16 spin-½ electrons on Haldane's sphere at 2l = 10 with Coulomb repulsion, total spin 0

N = 16 spin-½ electrons share the 11 orbitals of one Landau level on a sphere, a finite shell with l = 5. That is one flux quantum below the value 2l = (3/4) N − 1 of the singlet ν = 4/3 state. With n_m the number of pairs of angular momentum 2l − m (spin triplets for odd m, singlets otherwise), and Haldane's pseudopotentials V_m as coefficients,
H = 0.9674 n₀ + 0.4955 n₁ + 0.3812 n₂ + 0.3262 n₃ + 0.2936 n₄ + 0.2722 n₅ + 0.2576 n₆ + 0.2475 n₇ + 0.2406 n₈ + 0.2363 n₉ + 0.2343 n₁₀.
These are the rounded values for 1/r (in units of e²/εℓ) in the n = 0 Landau level, with r the chord in magnetic lengths ℓ and radius √5. There is no neutralizing background. Bound the lowest energy E with total spin S = 0.

Bounds are rounded outwards (lower ones down, upper ones up), and the certificate's constant down. Gaps come from the printed numbers, and the shares of the excess are rounded to sum to 100%.

The 11 numbers n_m ≥ 0 sum to 120, of which S(S + 1)/2 + 3N(N − 2)/8 = 84 are triplets. Spread evenly over the pair states they give 48.899, the mean energy of all 9,075 states with S = S_z = 0. The best S = 0 vector in 1,525 occupation states (0.8 s) gives E ≤ 47.471. Gaps to the upper bound are given as shares of the 1.428 gained below that mean.

Minimizing ⟨H⟩ over mean n_m, under conditions that every state obeys, bounds E from below. The rank-k density multipole has the square G_k = 16 + 2 Σ R_k(m) n_m ≥ 0, where the 6j symbol in R_k(m) = 11(−1)^m{5 5 10−m; 5 5 k} makes it a polynomial in x = (10 − m)(11 − m)/60 − 1: R₁ = x, R₂ = (60 x² + x − 20)/39. The spin density gives G′_k = 48 + 2 (Σ_triplet − 3 Σ_singlet) R_k n_m ≥ 0. The six holes form h_m = n_m − (5/11) w_m ≥ 0 pairs in a channel of w_m states, so n₀ ≥ 105/11, n₁ ≥ 285/11, n₂ ≥ 85/11 and so on.
With G₁ alone, the minimum 39.442 has n₂ = 16.8, n₃ = 84 and n₄ = 19.2, where R₁ ≈ 0.200, −0.067, −0.300 and G₁ = 0.
With G₁ and G₂ alone, the minimum 43.310 has n₁ ≈ 27.91, n₂ = 36, n₃ ≈ 27.84 and n₉ = 932/33, where R₂ ≈ −0.115, −0.446, −0.508, 0.900 and G₁ = G₂ = 0.
With G₁, …, G₃ alone, the minimum 44.543 has n₁ ≈ 49.54, n₂ ≈ 12.36, n₅ ≈ 26.94, n₆ ≈ 23.64 and n₇ = 684/91, where R₃ ≈ −0.462, −0.338, 0.462, 0.295, −0.047 and G₁ = G₂ = G₃ = 0.
With G₁, …, G₄ alone, the minimum 45.999 has n₀ ≈ 4.46, n₁ ≈ 43.56, n₃ ≈ 6.16, n₄ ≈ 31.54, n₅ ≈ 20.38 and n₉ ≈ 13.90, where R₄ ≈ 0.154, −0.462, 0.410, 0.154, −0.256, 0.667 and G₁ = G₂ = G₃ = G₄ = 0.
Each row gives the bound, and the multipole that its minimum violates most (relative to its constant term), both from unrounded n_m.
conditions | E ≥ | gap | worst multipole | time
G_k, k ≤ 1 | 39.442 | 562% | G₂ = −99 | <1 ms
G_k, k ≤ 2 | 43.310 | 291% | G₃ = −76 | <1 ms
G_k, k ≤ 3 | 44.543 | 205% | G₄ = −66 | <1 ms
G_k, k ≤ 4 | 45.999 | 103% | G₅ = −55 | 1 ms
G_k, k ≤ 5 | 46.493 | 68% | G₆ = −36 | 1 ms
G_k, k ≤ 6 | 46.574 | 63% | G₇ = −40 | 2 ms
G_k, k ≤ 8 | 46.605 | 61% | G′₂ = −40 | 2 ms
all G_k, G′_k | 46.605 | 61% | all ≥ 0 | 5 ms
+ holes | 47.328 | 10% | all ≥ 0 | 7 ms
Onsager's choice, subtracting the potential's own multipole expansion, gives 46.601 (gap 61%).

A rounded certificate for the full linear program subtracts
0.0929 G₁ + 0.0272 G₂ + 0.0012 G₇ + 0.4133 h₀ + 0.042 h₁ + 0.0013 h₄ + 0.0056 h₅ + 0.0061 h₆ + 0.0044 h₇ − 0.0009 (triplets − 84)
from H, leaving the constant 3.175554 and pair energies ≥ 0.367869. So E ≥ 120·0.367869 + 3.175554 ≥ 47.319. The best trial state's excess of 0.152 over that sits, by unrounded values, in h₁ (54%), G₂ (25%), h₅ (6%) and h₆ (5%), with the other 10% in smaller terms. The unrounded certificate, which isn't printed, proves the stronger 47.328.

For cubic O, O†O + OO† has no three-body part, so it constrains the n_m too. Its positivity for O = a†a†a† (T1: 25 blocks up to 4×4, 40 ms) leaves the bound as it is. Adding O = a†a†a (T2: 31 blocks up to 11×11, 0.1 s) gives 47.392 (gap 5.5%). In all, 47.392 ≤ E ≤ 47.471, with the lower bound from the run with T2, whose own certificate isn't printed.

The mean n_m for m ≤ 9 at each optimum, and the structure factor from all the unrounded n_m (uncertified):
m | x | spread evenly | linear program | + T1, T2 | best trial
0 | 0.83 | 11.45 | 9.55 | 9.55 | 9.55
1 | 0.50 | 29.02 | 25.91 | 26.53 | 27.85
2 | 0.20 | 9.27 | 10.99 | 11.95 | 9.63
3 | −0.07 | 22.91 | 28.94 | 24.84 | 25.50
4 | −0.30 | 7.09 | 5.91 | 7.02 | 6.82
5 | −0.50 | 16.80 | 15.00 | 16.39 | 16.75
6 | −0.67 | 4.91 | 4.09 | 4.31 | 5.22
7 | −0.80 | 10.69 | 9.55 | 10.98 | 9.78
8 | −0.90 | 2.73 | 3.80 | 2.60 | 3.85
9 | −0.97 | 4.58 | 4.61 | 5.26 | 4.12
G_k/16 for k = 1, …, 10, linear program: 0, 0, 0.01, 1.10, 0.43, 0.22, 0, 0.27, 0.24, 0.58.
+ T1, T2: 0.00, 0.04, 0.18, 0.68, 0.52, 0.38, 0.31, 0.32, 0.32, 0.23.
Best trial: 0.00, 0.09, 0.25, 0.54, 0.36, 0.26, 0.21, 0.23, 0.32, 0.55.

The same conditions, spin by spin:
S | E ≥ | E ≤
0 | 47.392 | 47.471
1 | 47.397 | 47.462
2 | 47.411 | 47.495
3 | 47.458 | 47.539
No spin is excluded for the ground state. A Zeeman term −B S_z forces S = 3 when B > 0.128.